Free energy of the spin-½ compass–Heisenberg model on the simple cubic lattice at T = 10

The infinite simple cubic lattice has a site at each integer (x,y,z). Sites that differ by (1,0,0) share a bond of type 1, that differ by (0,1,0) share a bond of type 2, and those that differ by (0,0,1) share a bond of type 3. Each site has Pauli matrices X, Y, Z, and H is the sum of 3 XᵢXⱼ + YᵢYⱼ + ZᵢZⱼ over bonds of type 1, XᵢXⱼ + 3 YᵢYⱼ + ZᵢZⱼ over bonds of type 2 and XᵢXⱼ + YᵢYⱼ + 3 ZᵢZⱼ over bonds of type 3. Bound f = −T ln tr e^(−H/T) per site.

Bounds are rounded outwards (lower ones down, upper ones up). Gaps and their scale Δ come from the printed numbers, and Δ is rounded up.

Cover the lattice with copies of a tile of N sites. The product of their Gibbs states gives Nf ≤ −T ln tr e^(−H_tile/T) + ⟨cut bonds⟩ (Gibbs–Bogoliubov). For a lower bound, put bonds related by H's symmetries in one class, and divide each coupling in the tile by the share of its class that the tiles keep. H is then the mean of that tiling's symmetric images, and as f is concave in H, Nf is at least the scaled tile's free energy.

The tile 1 = (0,0,0), 2 = (0,0,1), repeated by (1,0,0), (0,1,0) and (0,0,2), has these levels, with Sᶻ = ΣZᵢ/2.
Sᶻ = 0: on ↑↓, ↓↑, [−3, 2; 2, −3] gives −5, −1
Sᶻ = ±1: 3
The trace is e^(1/2) + e^(1/10) + 2e^(−3/10) ≈ 4.2355, and the cut bonds average zero, so f ≤ −7.2175. Scaling 1–2 by 6 makes the trace e^(3) + e^(3/5) + 2e^(−9/5) ≈ 22.238, so f ≥ −15.5091.

The tile 1 = (0,0,−1), 2 = (0,0,0), 3 = (0,0,1), repeated by (1,0,0), (0,1,0) and (0,0,3), has these levels.
Sᶻ = ±1/2: on ↑↑↓, ↑↓↑, ↓↑↑, [0, 2, 0; 2, −6, 2; 0, 2, 0] gives −3 − √17, 0, −3 + √17
Sᶻ = ±3/2: 6
The trace is 2e^(0.7123106) + 2 + 2e^(−0.112311) + 2e^(−3/5) ≈ 8.9625, so f ≤ −7.3101. Scaling 1–2, 2–3 by 9/2 makes the trace 2e^(3.2053975) + 2 + 2e^(−0.50540) + 2e^(−27/10) ≈ 52.6715, so f ≥ −13.2136.

The tile 1 = (0,−1,−1), 2 = (0,0,−1), 3 = (0,−1,0), 4 = (0,0,0), repeated by (1,0,0), (0,2,0) and (0,0,2), has these levels.
even number of ↓: −2 − 2√33, −8, −4 (×2), 4, 8 (×2), −2 + 2√33
odd number of ↓: −8, −4 (×2), 0 (×2), 4 (×2), 8
The trace is e^(1.349) + 2e^(4/5) + 4e^(2/5) + 2 + 3e^(−2/5) + 3e^(−4/5) + e^(−0.95) ≈ 20.018, so f ≤ −7.4915. Scaling 1–2, 1–3, 2–4, 3–4 by 3 makes the trace e^(4.046738) + 2e^(12/5) + 4e^(6/5) + 2 + 3e^(−6/5) + 3e^(−12/5) + e^(−2.847) ≈ 95.7711, so f ≥ −11.4050.

These are the bounds from the most compact tiles found, with times that leave out that search.
N | bonds kept | f ≥ | f ≤ | time
2 | 1 of 6 | −15.5091 | −7.2175 | 0.01 s
3 | 2 of 9 | −13.2136 | −7.3101 | 0.01 s
4 | 4 of 12 | −11.4050 | −7.4915 | 0.01 s
6 | 7 of 18 | −10.7912 | −7.5807 | 0.02 s
7 | 9 of 21 | −10.3827 | −7.6398 | 0.03 s
8 | 12 of 24 | −9.9748 | −7.7552 | 0.05 s

Now order the sites by z, then y, then x. Give each a shield, a few earlier sites, and let h be its bonds to earlier sites. By strong subadditivity, f is at least the mean over sites of ⟨h⟩ − T[S(site and shield) − S(shield)]. Each term alone is at least −T ln λmax(R), where R is e^(−h/T) traced over the site.
(0,0,0) has the earlier neighbours (−1,0,0), (0,−1,0), (0,0,−1), and R has eigenvalues 2.183 (×4), 2.541 (×4). Its shield then grows by (1,−1,0), (0,1,−1), (1,0,−1).
So −10 ln(2.541) gives f ≥ −9.33. The Markov entropy decomposition instead minimizes that mean over density matrices that agree wherever their images under H's symmetries overlap, with shields grown to k sites. Its gap to the best tiling's f ≤ −7.7552 is given relative to Δ = 1.74, the most that the best lower bound lets f lie below −T ln 2.
k | unknown averages | f ≥ | gap/Δ | time
3 | 8 | −9.1902 | 82% | 0.09 s
4 | 82 | −8.7902 | 59% | 0.5 s
5 | 393 | −8.7198 | 55% | 5 s
6 | 1387 | −8.6685 | 52% | 100 s

These are some uncertified averages in the density matrices that attain those bounds, with a dash where none of them holds the sites.
average | k = 3 | k = 4 | k = 6
⟨XX⟩ on (0,0,0), (1,0,0) | −0.314 | −0.306 | −0.284
⟨YY⟩ on (0,0,0), (1,0,0) | −0.261 | −0.194 | −0.164
⟨XX⟩ on (0,0,0), (1,−1,0) | 0.363 | 0.181 | 0.112
⟨XX⟩ on (−1,0,0), (1,−1,0) | – | −0.438 | −0.218
⟨XX⟩ on (0,−1,0), (0,0,−1) | 0.232 | 0.121 | 0.083
⟨XX⟩ on (0,0,−1), (1,−1,0) | – | −0.294 | −0.163

With translations as the only lattice symmetry, k = 4 gives −8.9981. For comparison, the high-temperature series −T ln 2 − (33/2)T⁻¹ − 9T⁻² + (747/4)T⁻³ is no bound. It is set beside the bounds on f here.
T | k = 4 ≥ | tiles ≤ | series
40 | −28.148 | −27.934 | −28.141
20 | −14.733 | −14.280 | −14.687
10 | −8.791 | −7.755 | −8.485
5 | −7.195 | −4.987 | −5.632
5/2 | −7.428 | −4.163 | 2.179